The 1sσ level of NeH¹⁰⁺ at R = 0.5 bohr

An electron in ℝ³ has H = −½Δ − 10/r_A − 1/r_B in atomic units, with A and B fixed 0.5 apart. In ξ = (r_A+r_B)/0.5 and η = (r_B−r_A)/0.5, 1sσ has axial angular momentum m = 0, no node in ξ and no node in η. We enclose the 1sσ eigenvalue E.

Bounds are rounded outwards (lower ones down, upper ones up). Gaps and percentages come from the printed numbers, unless stated otherwise.

At R = 0 the level is the 1s state of charge 11, at −121/2. At large R, 1sσ becomes A's n = 1 parabolic state with n₁ = 0, n₂ = 0, at −50. The multipole series −50 − 1/R estimates −52.0000, without proof.

With E = −8p², 2r_Ar_B(H−E) splits into
X = −∂(ξ²−1)∂ + p²(ξ²−1) − 5.5ξ on ξ > 1 and Y = −∂(1−η²)∂ + p²(1−η²) − 4.5η on |η| < 1.
Let α be X's lowest eigenvalue, and β Y's lowest. Both grow with p, and they cancel at the p of 1sσ. So any p and λ with α ≥ λ ≥ −β prove E ≥ −8p², and the reverse inequalities prove the reverse.

For a lower bound take p = 2.56 and λ = −0.47, and put ν = 5.5/2p = 275/256 and x = 5.12(ξ−1). Expand in Laguerre functions, f = e^(−x/2) Σ cₖLₖ(x). X is the diagonal 10.24(k+1/2) − ν(ν−1) − 5.5, plus D†D with D = x d/dx + x/2 − 19/256. D†D is a sum of squares that link neighbouring k. Dropping the squares that reach k ≥ 2 can only lower X + 0.47. It leaves a diagonal tail ≥ 20.4 and this form, exact in the proof and rounded here:
0.01027c₀² + 10.25c₁² + (0.07422c₀ + c₁)².
Gaussian elimination, here and below on the exact form, gives the pivots 0.0158 (c₀), 10.9 (c₁). Each negative one counts an eigenvalue under λ, and with no negative pivot, α ≥ −0.47.

On series Σ (2l+1)uₗPₗ(η) of Legendre polynomials, Y − 0.47 has the form Σ [(2l+1)(l²+l−4.97)uₗ² + 4.5(l+1)(uₗ−uₗ₊₁)² + 6.5536(l+1)(l+2)(uₗ−uₗ₊₂)²/(2l+3)]. Dropping the squares that reach l ≥ 6 leaves a tail ≥ 37.03 and this symmetric 6×6 band matrix:
l | diagonal | to l+1 | to l+2 | pivot
0 | 3.899 | −4.5 | −4.369 | 3.90
1 | 12.45 | −9 | −7.864 | 7.26
2 | 43.25 | −13.5 | −11.23 | 11.2
3 | 103.1 | −18 | −14.56 | 21.0
4 | 187.0 | −22.5 | – | 71.6
5 | 312.4 | – | – | 260
With no negative pivot, β ≥ 0.47 and E ≥ −8(2.56)² ≥ −52.43.

For an upper bound keep every square, but set the coefficients with k ≥ 2 or l ≥ 6 to zero, which can only raise α and β. At p = 2.54, λ = −0.48 and ν = 275/254, X + 0.48 gives
−0.02951c₀² + 10.13c₁² + (0.08268c₀ + c₁)² + (−0.9173c₁)²,
which is about −0.023 at (c₀, c₁) = (1, 0), so α < −0.48. Y − 0.48 gives Σ [(2l+1)(l²+l−4.98)uₗ² + 4.5(l+1)(uₗ−uₗ₊₁)² + 6.4516(l+1)(l+2)(uₗ−uₗ₊₂)²/(2l+3)], which is about −9.4 at (u₀, u₁, u₂, u₃, u₄, u₅) = (33, 20, 9, 3, 1, 0). So β < 0.48 and E < −51.61.

Keeping N Laguerre and L Legendre terms, and tuning p, gives these bounds on E. The spreads are the distances between the two bounds on α, and on β, at the true p.
N | L | α spread | β spread | lower | upper | gap/(−E) | time
0 | 0 | – | – | −191 | none | – | 5 ms
2 | 2 | 4×10⁻⁵ | 5 | −139 | −41 | 188% | 7 ms
2 | 4 | 4×10⁻⁵ | 0.5 | −57.6 | −51.6 | 12% | 7 ms
2 | 6 | 4×10⁻⁵ | 0.004 | −52.046 | −52.001 | 0.087% | 7 ms
2 | 8 | 4×10⁻⁵ | 9×10⁻⁶ | −52.00409 | −52.00360 | 0.00094% | 7 ms
3 | 10 | 8×10⁻⁷ | 6×10⁻⁹ | −52.0036692 | −52.0036611 | 1.6×10⁻⁵% | 7 ms
4 | 10 | 3×10⁻⁸ | 6×10⁻⁹ | −52.00366279 | −52.00366243 | 6.9×10⁻⁷% | 6 ms
The first row, with no squares, solves 2p + 2.75/p − 7.5625/p² = 10. With long cuts but one whole group of squares omitted, the bound is −107 without p²(1−η²) (106% too low), −64.5 without 4.5(1−η) (24% too low) and −52.060 without D†D (0.11% too low). The estimate −52.0000 was 0.0070% too high.

Uncertified, the eigenfunctions of X and Y for 1sσ have ⟨ξ⟩ = 1.199, ⟨ξ²⟩ = 1.476, ⟨η⟩ = 0.798 and ⟨η²⟩ = 0.678. So ⟨1/r_A⟩ = 4(1.199 + 0.798)/(1.476 − 0.678) = 10.0, ⟨1/r_B⟩ = 4(1.199 − 0.798)/(1.476 − 0.678) = 2.01. Their unrounded values give ⟨−½Δ⟩ = 50.0 and, by the virial theorem, dE/dR = 4.0.

Stretching NeH¹⁰⁺ in 1sσ, cuts that reach a gap of 0.01% before rounding give:
R | p | N | L | E
0.25 | 1.3 | 2 | 6 | [−53.952, −53.949]
0.5 | 2.5 | 2 | 7 | [−52.007, −52.003]
0.8 | 4.0 | 2 | 9 | [−51.252, −51.250]
1.2 | 6.0 | 2 | 10 | [−50.836, −50.833]
2 | 10 | 2 | 13 | [−50.501, −50.499]
4 | 20 | 2 | 17 | [−50.253, −50.249]